14 spin-polarized electrons on Haldane's sphere at 2l = 20 with softened Coulomb repulsion

N = 14 spin-polarized electrons share the 21 orbitals of one Landau level on a sphere, a finite shell with l = 10. That is one flux quantum below the value 2l = (3/2) N of the conjugate Laughlin ν = 2/3 state. With n_m the number of pairs of angular momentum 2l − m (m odd), and Haldane's pseudopotentials V_m as coefficients,
H = 0.2583 n₁ + 0.2186 n₃ + 0.1945 n₅ + 0.1785 n₇ + 0.1674 n₉ + 0.1595 n₁₁ + 0.1538 n₁₃ + 0.1499 n₁₅ + 0.1473 n₁₇ + 0.1459 n₁₉.
These are the rounded values for 1/√(r² + 9) (in units of e²/εℓ) in the n = 0 Landau level, with r the chord in magnetic lengths ℓ and radius √10. There is no neutralizing background. Bound the ground-state energy E.

Bounds are rounded outwards (lower ones down, upper ones up), and the certificate's constant down. Gaps come from the printed numbers, and the shares of the excess are rounded to sum to 100%.

The 10 numbers n_m ≥ 0 sum to 91. Spread evenly over the pair states they give 17.7143, the mean energy of all 116,280 states. The occupations 011111110000011111110 of the L_z orbitals give E ≤ 17.5472. An unrestricted determinant (0.3 s) gives E ≤ 17.5222. The best vector in 3,370 occupation states (0.6 s) gives E ≤ 17.4885. Gaps to the best upper bound are given as shares of the 0.2258 gained below that mean.

Minimizing ⟨H⟩ over mean n_m, under conditions that every state obeys, bounds E from below. The rank-k density multipole has the square G_k = 14 + 2 Σ R_k(m) n_m ≥ 0, where the 6j symbol in R_k(m) = 21(−1)^m{10 10 20−m; 10 10 k} makes it a polynomial in x = (20 − m)(21 − m)/220 − 1: R₁ = x, R₂ = (660 x² + 3 x − 220)/437. The seven holes form h_m = n_m − (1/3) w_m ≥ 0 pairs in a channel of w_m states, so n₁ ≥ 13, n₃ ≥ 35/3, n₅ ≥ 31/3 and so on.
With G₁ alone, the minimum 16.7726 has n₅ = 959/29 and n₇ ≈ 57.93, where R₁ ≈ 0.091, −0.173 and G₁ = 0. Dually, with rounded multipliers, every V_m ≥ 0.1889 + 0.0607 R₁, and Σ R_k n_m ≥ −7, so E ≥ 91·0.1889 − 7·0.0607 ≥ 16.7650.
With G₁ and G₂ alone, the minimum 17.3012 has n₃ ≈ 27.10, n₅ ≈ 42.27 and n₁₉ ≈ 21.63, where R₂ ≈ −0.270, −0.490, 0.973 and G₁ = G₂ = 0. Dually, again with rounded multipliers, every V_m ≥ 0.1966 + 0.0679 R₁ + 0.0170 R₂, so E ≥ 91·0.1966 − 7·0.0849 ≥ 17.2963.
With G₁, …, G₃ alone, the minimum 17.4338 has n₁ ≈ 3.48, n₃ ≈ 44.55, n₁₁ ≈ 32.90 and n₁₃ ≈ 10.06, where R₃ ≈ −0.113, −0.449, 0.379, 0.092 and G₁ = G₂ = G₃ = 0.
With G₁, …, G₄ alone, the minimum 17.4547 has n₁ ≈ 7.64, n₃ ≈ 34.77, n₉ ≈ 30.67, n₁₁ ≈ 9.68 and n₁₉ ≈ 8.24, where R₄ ≈ −0.383, −0.134, −0.098, −0.402, 0.909 and G₁ = G₂ = G₃ = G₄ = 0.
Each row gives the bound, and the multipole that its minimum violates most, both from unrounded n_m.
conditions | E ≥ | gap | worst multipole | time
G_k, k ≤ 1 | 16.7726 | 317% | G₂ = −72 | <1 ms
G_k, k ≤ 2 | 17.3012 | 83% | G₃ = −64 | <1 ms
G_k, k ≤ 3 | 17.4338 | 24% | G₄ = −35 | <1 ms
G_k, k ≤ 4 | 17.4547 | 15% | G₁₁ = −18 | 1 ms
G_k, k ≤ 5 | 17.4551 | 15% | G₉ = −20 | 2 ms
G_k, k ≤ 6 | 17.4551 | 15% | G₉ = −20 | 2 ms
G_k, k ≤ 8 | 17.4553 | 15% | G₉ = −18 | 3 ms
G_k, k ≤ 10 | 17.4570 | 14% | G₁₁ = −7.1 | 3 ms
G_k, k ≤ 12 | 17.4590 | 13% | G₁₈ = −2.4 | 4 ms
G_k, k ≤ 16 | 17.4590 | 13% | G₁₈ = −2.4 | 5 ms
G_k, k ≤ 20 | 17.4590 | 13% | all ≥ 0 | 5 ms
all G_k, holes | 17.4706 | 7.9% | all ≥ 0 | 8 ms
Onsager's choice, subtracting the potential's own multipole expansion, gives 17.4497 (gap 17%).

A rounded certificate for the full linear program subtracts
0.03446 G₁ + 0.0097 G₂ + 0.00168 G₃ + 0.00018 G₁₂ + 0.00018 G₁₃ + 0.00427 h₁ + 0.00014 h₉ + 0.00013 h₁₁ + 0.00007 h₁₇
from H, leaving the constant −0.589230 and pair energies ≥ 0.198447. So E ≥ 91·0.198447 − 0.589230 ≥ 17.4694. The best trial state's excess of 0.0191 over that sits, by unrounded values, in G₂ (55%), G₃ (23%), h₁ (4%), G₁₂ (3%), G₁₃ (3%) and G₁ (3%), with the other 9% in smaller terms. The unrounded certificate, which isn't printed, proves the stronger 17.4706.

For cubic O, O†O + OO† has no three-body part, so it constrains the n_m too. Its positivity for O = a†a†a† (T1: 25 blocks up to 4×4, 50 ms) leaves the bound as it is. Adding O = a†a†a (T2: 29 blocks up to 10×10, 0.1 s) gives 17.4794 (gap 4.0%). In all, 17.4794 ≤ E ≤ 17.4885, with the lower bound from the run with T2, whose own certificate isn't printed.

The mean n_m at each optimum, and the structure factor from all the unrounded n_m (uncertified):
m | x | spread evenly | linear program | + T1, T2 | best trial
1 | 0.73 | 16.90 | 13.00 | 13.00 | 13.15
3 | 0.39 | 15.17 | 13.65 | 16.15 | 16.52
5 | 0.09 | 13.43 | 22.01 | 16.06 | 15.45
7 | −0.17 | 11.70 | 10.04 | 12.37 | 12.00
9 | −0.40 | 9.97 | 7.67 | 9.53 | 9.53
11 | −0.59 | 8.23 | 6.33 | 7.64 | 7.93
13 | −0.75 | 6.50 | 8.03 | 6.30 | 6.57
15 | −0.86 | 4.77 | 6.31 | 4.96 | 5.08
17 | −0.95 | 3.03 | 2.33 | 3.44 | 3.33
19 | −0.99 | 1.30 | 1.62 | 1.55 | 1.44
G_k/14 for k = 1, …, 12, linear program: 0, 0, 0, 0.99, 1.09, 0.005, 0.20, 0.66, 0.71, 0.79, 0.09, 0.
+ T1, T2: 0.00, 0.02, 0.17, 0.81, 0.66, 0.52, 0.47, 0.47, 0.44, 0.37, 0.29, 0.24.
Best trial: 0.001, 0.08, 0.19, 0.70, 0.70, 0.54, 0.48, 0.45, 0.40, 0.34, 0.28, 0.25.

Adding ⟨H⟩ ≤ 17.4885 and extremizing each quantity proves that every ground state has 13.00 ≤ ⟨n₁⟩ ≤ 14.15, 13.08 ≤ ⟨n₃⟩ ≤ 18.45, 3.49 ≤ ⟨G₅⟩ ≤ 15.88 and G₁ ≤ 0.272. As L(L + 1) = 110 G₁, its angular momentum is L ≤ 4, out of a possible 49.